Quantum free energy of scalar vibrations on the stacked trellis lattice at T = 1/4

The infinite stacked trellis lattice has sites A and B in each cell (r₁,r₂,r₃). The bonds are A–A(1,0,0), A–A(0,0,1), A–B, A–B(−1,0,0), A–B(0,−1,0), B–B(1,0,0), B–B(0,0,1) and their translates, where a bare letter means cell 0. Each site has one displacement u, with mass 1. Bonds have energy ½κ(u − u′)², with κ = 1 on every bond. With ħ and Boltzmann's constant 1, bound W, the excess of the quantum over the classical free energy per mode.

Bounds are rounded outwards (lower ones down, upper ones up), and the gaps between them come from the printed numbers.

W is the mean of g = T ln(sinh y/y), y = 2√x, over the eigenvalues x = ω² of D, the matrix of force constants. As a sum of T ln(1 + x/ν²) over Matsubara frequencies ν, g(x) has derivatives of alternating sign. The largest absolute row sum of D is 14, so x ≤ 14.

Summing the squares in a row of Dᵏ gives the diagonal of D²ᵏ.
D²: 7² + 7×1² = 56; D⁴: 56² + 3×14² + 2×13² + 2×12² + 14×2² + 8×1² = 4414; D⁶: 484² + 2×165² + 164² + 2×144² + 2×122² + 2×42² + 2×40² + 4×39² + 2×38² + 4×36² + 2×21² + 6×18² + 8×6² + 30×3² + 2² + 8×1² = 411122.

For k = 0, 1, …, the moments mₖ = ⟨xᵏ⟩ begin 1, 7, 56, 484, 4414, 41922, 411122, 4138064. The means of (14 − x)xᵏ begin 7, 42, 300, 2362, 19874, 175786.

A Gauss, Radau or Lobatto rule replaces the spectrum by a few weighted nodes with the same moments up to order K, fixing none, one or both ends of x's range as nodes. The others are the roots of a polynomial that is orthogonal under the weight which vanishes at those ends. The rule integrates a Hermite interpolant of g, whose remainder has one sign, so rules with a node at 0 give lower bounds and the others upper bounds.
K = 1: Lobatto gives (1/2) g(0) + (1/2) g(14), so W ≥ 0.597.
   Gauss gives g(7), so W ≤ 0.734.
K = 2: Radau gives (1/8) g(0) + (7/8) g(8), so W ≥ 0.706.
   Radau gives (7/8) g(6) + (1/8) g(14) ≈ 0.5724 + 0.1493, so W ≤ 0.722.
K = 3: Lobatto gives (2/25) g(0) + (343/400) g(50/7) + (1/16) g(14) ≈ 0 + 0.6379 + 0.0746, so W ≥ 0.7125.
   Gauss, from the roots of 7x² − 92x + 252, gives 0.42005 g((46 − 4√22)/7) + 0.57995 g((46 + 4√22)/7) ≈ 0.19734 + 0.51972, so W ≤ 0.7171.
K = 4: Radau, from the roots of 126x² − 1897x + 6464, gives (241/6464) g(0) + 0.53470 g(5.2113) + 0.42802 g(9.8442) ≈ 0 + 0.31465 + 0.40077, so W ≥ 0.7154.
   Radau, from the roots of 168x² − 1967x + 4602, gives 0.30695 g(3.2315) + 0.668932 g(8.47684) + (241/9992) g(14) ≈ 0.12445 + 0.56325 + 0.02881, so W ≤ 0.7166.
K = 5: Lobatto, from the roots of 2301x² − 31527x + 95789, gives 0.02736 g(0) + 0.42654 g(4.5479) + 0.53343 g(9.1535) + 0.01267 g(14) ≈ 0 + 0.22621 + 0.47443 + 0.01513, so W ≥ 0.71577.
   Gauss, from the roots of 241x³ − 4667x² + 26014x − 37390, gives 0.159538 g(2.22034) + 0.5673085 g(6.67202) + 0.2731533 g(10.4728) ≈ 0.04756 + 0.40148 + 0.26712, so W ≤ 0.71616.
K = 6: Radau, from the roots of 18695x³ − 403717x² + 2645574x − 5038978, gives 0.01582 g(0) + 0.2423531 g(3.357341) + 0.5415705 g(7.424772) + 0.20025338 g(10.812805) ≈ 0 + 0.1013087 + 0.4144318 + 0.2002486, so W ≥ 0.71598.
   Radau, from the roots of 36689x³ − 654907x² + 3309522x − 4169606, gives 0.12312 g(1.8951) + 0.5040 g(6.061) + 0.367374 g(9.89421) + 0.005508 g(14) ≈ 0.03211 + 0.33220 + 0.34522 + 0.00658, so W ≤ 0.71611.

Gaps are relative to the last row's midpoint, W ≈ 0.716, and some odd K are skipped.
K | W ≥ | W ≤ | gap/W
6 | 0.71598 | 0.71611 | 0.018%
7 | 0.716023 | 0.716068 | 0.0063%
8 | 0.716046 | 0.716062 | 0.0022%
10 | 0.7160532 | 0.7160553 | 0.00029%
12 | 0.71605414 | 0.71605442 | 3.9×10⁻⁵%
These rules and 16 exact moments took 0.08 s. The Wigner–Kirkwood series begins 7/6 − 56/45 + 7744/2835 − 35312/4725 ≈ −4.820, with growing terms. Over a range of T, K = 8 gives:
T | W ≥ | W ≤
1 | 0.274506 | 0.274507
1/2 | 0.479578 | 0.479579
1/4 | 0.716046 | 0.716062
1/8 | 0.91770 | 0.91791
1/16 | 1.06147 | 1.06205

The derivatives of √x and ln x alternate too, so the K = 12 rules put the zero-point energy per mode at 1.29220 ≤ ⟨ω⟩/2 ≤ 1.29264. For the classical free energy T⟨ln(ω/T)⟩ they give only the upper bound 0.5763, since the lower rule has a node at ω = 0.